A decomino in the magnetic field B = 2.5

· ■ ■ ·
■ ■ ■ ■
■ ■ ■ ■

These unit squares have the origin at the picture's lower left corner. Bound the lowest eigenvalue λ₁ of the continuum (−i∇ − A)², with curl A = B and hard walls.

Bounds, including that on |A|, are rounded outwards (lower ones down, upper ones up). Percentages come from the printed bounds.

The flux is 2.5×10/2π = 3.98 quanta. Take A = B(−0.5y + 0.5, 0.5x − 1).

hull corner | A/B | squared
(0, 0) | (0.5, −1) | 1.25
(4, 0) | (0.5, 1) | 1.25
(4, 2) | (−0.5, 1) | 1.25
(3, 3) | (−1, 0.5) | 1.25
(1, 3) | (−1, −0.5) | 1.25
(0, 2) | (−0.5, −1) | 1.25

So |A| ≤ 1.12B, and by the triangle inequality no √λₙ moves faster than 1.12 per unit of B. If the bound so carried for level n exceeds Ritz value n − 1, Lehmann–Goerisch restores tight lower bounds below n. Each step thus spends at least one level. At B = 0, where Lehmann–Goerisch starts the chain from Liu's bound on a higher level, 2.2941 ≤ λ₁ ≤ 2.2943. Each row carries one bound to the next field, checks it against the Ritz value below it, and encloses λ₁ there.

at the old B | new B | carried bound | Ritz | λ₁
λ₂₇ ≥ 41.74 | 0.02 | (√41.74 − 0.0224)² ≥ 41.45 | λ₂₆ ≤ 40.36 | 2.294 to 2.295
λ₂₄ ≥ 39.34 | 0.22 | (√39.34 − 0.224)² ≥ 36.58 | λ₂₃ ≤ 36.10 | 2.300 to 2.301
λ₂₂ ≥ 35.21 | 0.32 | (√35.21 − 0.112)² ≥ 33.89 | λ₂₁ ≤ 32.99 | 2.308 to 2.309
λ₂₁ ≥ 32.70 | 0.38 | (√32.70 − 0.0672)² ≥ 31.93 | λ₂₀ ≤ 31.34 | 2.313 to 2.315
λ₂₀ ≥ 31.13 | 0.4 | (√31.13 − 0.0224)² ≥ 30.88 | λ₁₉ ≤ 30.19 | 2.315 to 2.317
λ₁₉ ≥ 29.98 | 0.46 | (√29.98 − 0.0672)² ≥ 29.24 | λ₁₈ ≤ 28.95 | 2.323 to 2.324
λ₁₈ ≥ 28.75 | 0.5 | (√28.75 − 0.0448)² ≥ 28.27 | λ₁₇ ≤ 27.92 | 2.328 to 2.329
λ₁₇ ≥ 27.76 | 0.6 | (√27.76 − 0.112)² ≥ 26.59 | λ₁₆ ≤ 26.42 | 2.343 to 2.344
λ₁₆ ≥ 26.18 | 0.68 | (√26.18 − 0.0896)² ≥ 25.27 | λ₁₅ ≤ 25.00 | 2.357 to 2.358
λ₁₅ ≥ 24.79 | 0.8 | (√24.79 − 0.1344)² ≥ 23.46 | λ₁₄ ≤ 23.22 | 2.381 to 2.382
λ₁₄ ≥ 23.04 | 0.86 | (√23.04 − 0.0672)² ≥ 22.39 | λ₁₃ ≤ 22.02 | 2.394 to 2.396
λ₁₃ ≥ 21.89 | 0.98 | (√21.89 − 0.1344)² ≥ 20.65 | λ₁₂ ≤ 20.53 | 2.424 to 2.425
λ₁₂ ≥ 20.43 | 1.04 | (√20.43 − 0.0672)² ≥ 19.82 | λ₁₁ ≤ 19.55 | 2.441 to 2.442
λ₁₁ ≥ 19.48 | 1.3 | (√19.48 − 0.2912)² ≥ 16.99 | λ₁₀ ≤ 16.78 | 2.522 to 2.523
λ₁₀ ≥ 16.75 | 1.4 | (√16.75 − 0.112)² ≥ 15.84 | λ₉ ≤ 15.75 | 2.558 to 2.559
λ₉ ≥ 15.68 | 1.56 | (√15.68 − 0.1792)² ≥ 14.29 | λ₈ ≤ 14.18 | 2.620 to 2.621
λ₈ ≥ 14.11 | 1.7 | (√14.11 − 0.1568)² ≥ 12.95 | λ₇ ≤ 12.82 | 2.680 to 2.681
λ₇ ≥ 12.75 | 1.86 | (√12.75 − 0.1792)² ≥ 11.50 | λ₆ ≤ 11.44 | 2.754 to 2.755
λ₆ ≥ 11.42 | 2.08 | (√11.42 − 0.2464)² ≥ 9.815 | λ₅ ≤ 9.711 | 2.865 to 2.866
λ₅ ≥ 9.631 | 2.3 | (√9.631 − 0.2464)² ≥ 8.162 | λ₄ ≤ 8.102 | 2.986 to 2.987
λ₄ ≥ 8.092 | 2.5 | (√8.092 − 0.224)² ≥ 6.867 | λ₃ ≤ 5.959 | 3.10554 to 3.10581

After 21 steps with 1046 quintic functions (7.8 s), 3.10554 ≤ λ₁ ≤ 3.10581, a width of 0.033% of the magnetic shift, which is about 3.10581 − 2.2941 = 0.81171. Also 4.358 ≤ λ₂ ≤ 4.360 and 5.956 ≤ λ₃ ≤ 5.959. The Landau bound λ₁ ≥ B reaches 80% of λ₁, and the diamagnetic bound, which is the field-free 2.2941, reaches 74%. Uncertified, the field-free state has the position covariance C ≈ [0.392, 0; 0, 0.252], so its shift B² det C/tr C ≈ 0.959 in the best linear gauge is 1.18 times the true one.